Degenerate orbitals and ferromagnetism on a graph of seven sites and nine bonds

N electrons have the one-particle Hamiltonian T for each spin, and a repulsion U > 0 on every site. Find the lowest eigenvalue E₀ and all ground states for
  (a) T = (c₁†c₂ + c₁†c₃ + c₂†c₃ + c₃†c₄ + c₃†c₅ + c₄†c₅ + c₄†c₆ + c₄†c₇ + c₆†c₇ + h.c.) + c₃†c₃ + c₄†c₄; N = 4
  (b) T = (c₁†c₂ + c₁†c₃ + c₂†c₃ + c₃†c₄ + c₃†c₅ + c₄†c₅ + 2c₄†c₆ + 2c₄†c₇ + 4c₆†c₇ + h.c.) + c₃†c₃ + c₄†c₄ + 3c₆†c₆ + 3c₇†c₇; N = 4
  (c) T = (c₁†c₂ + c₁†c₃ + c₂†c₃ − c₃†c₄ + 2c₃†c₅ − 2c₄†c₅ + c₄†c₆ + 2c₄†c₇ + 2c₆†c₇ + h.c.) + c₃†c₃ + c₄†c₄ + 3c₅†c₅ + 3c₇†c₇; N = 4
  (d) T = (2c₁†c₂ + c₁†c₃ + 2c₂†c₃ + 2c₃†c₄ + c₃†c₅ + 2c₄†c₅ + 2c₄†c₆ + 4c₄†c₇ + 2c₆†c₇ + h.c.) + 3c₂†c₂ + c₃†c₃ + 7c₄†c₄ + 3c₇†c₇; N = 4

(a) With b = c₁ + c₂ + c₃, c₃ + c₄ + c₅, c₄ + c₆ + c₇, Σ b†b has T's hoppings and the diagonal (1, 1, 2, 2, 1, 1, 1). So T = Σ b†b − Σ c†c, and as the squares and the repulsion are nonnegative, E₀ ≥ −N = −4. Equality requires that no site is doubly occupied, and that all electrons are in orbitals that every b annihilates. These are spanned by
  φ₁ = (−1, 1, 0, 0, 0, 0, 0)
  φ₂ = (1, 0, −1, 0, 1, 0, 0)
  φ₃ = (−1, 0, 1, −1, 0, 1, 0)
  φ₄ = (−1, 0, 1, −1, 0, 0, 1)
Filling each with spin up reaches the bound. Sites 2, 5, 6 and 7 belong to one orbital each, so in a ground state each orbital has just one electron. Where two orbitals overlap, avoiding double occupancy then makes their spins symmetric (Mielke and Tasaki). Some of the overlaps link φ₁ and φ₂ at site 1; φ₁ and φ₃ at site 1; φ₁ and φ₄ at site 1, so the ground states are one multiplet of spin 2, at E₀ = −4.

(b) With b = c₁ + c₂ + c₃, c₃ + c₄ + c₅, c₄ + 2c₆ + 2c₇, Σ b†b has T's hoppings and the diagonal (1, 1, 2, 2, 1, 4, 4). So T = Σ b†b − Σ c†c, and E₀ ≥ −N = −4. The null orbitals are
  φ₁ = (−1, 1, 0, 0, 0, 0, 0)
  φ₂ = (1, 0, −1, 0, 1, 0, 0)
  φ₃ = (−2, 0, 2, −2, 0, 1, 0)
  φ₄ = (−2, 0, 2, −2, 0, 0, 1)
Sites 2, 5, 6 and 7 belong to one orbital each. Some of the overlaps link φ₁ and φ₂ at site 1; φ₁ and φ₃ at site 1; φ₁ and φ₄ at site 1, so the ground states are one multiplet of spin 2, at E₀ = −4.

(c) With b = c₁ + c₂ + c₃, c₃ − c₄ + 2c₅, c₄ + c₆ + 2c₇, Σ b†b has T's hoppings and the diagonal (1, 1, 2, 2, 4, 1, 4). So T = Σ b†b − Σ c†c, and E₀ ≥ −N = −4. The null orbitals are
  φ₁ = (−1, 1, 0, 0, 0, 0, 0)
  φ₂ = (2, 0, −2, 0, 1, 0, 0)
  φ₃ = (1, 0, −1, −1, 0, 1, 0)
  φ₄ = (2, 0, −2, −2, 0, 0, 1)
Sites 2, 5, 6 and 7 belong to one orbital each. Some of the overlaps link φ₁ and φ₂ at site 1; φ₁ and φ₃ at site 1; φ₁ and φ₄ at site 1, so the ground states are one multiplet of spin 2, at E₀ = −4.

(d) With b = c₁ + 2c₂ + c₃, c₃ + 2c₄ + c₅, 2c₄ + c₆ + 2c₇, Σ b†b has T's hoppings and the diagonal (1, 4, 2, 8, 1, 1, 4). So T = Σ b†b − Σ c†c, and E₀ ≥ −N = −4. The null orbitals are
  φ₁ = (−2, 1, 0, 0, 0, 0, 0)
  φ₂ = (1, 0, −1, 0, 1, 0, 0)
  φ₃ = (−2, 0, 2, −1, 0, 2, 0)
  φ₄ = (−2, 0, 2, −1, 0, 0, 1)
Sites 2, 5, 6 and 7 belong to one orbital each. Some of the overlaps link φ₁ and φ₂ at site 1; φ₁ and φ₃ at site 1; φ₁ and φ₄ at site 1, so the ground states are one multiplet of spin 2, at E₀ = −4.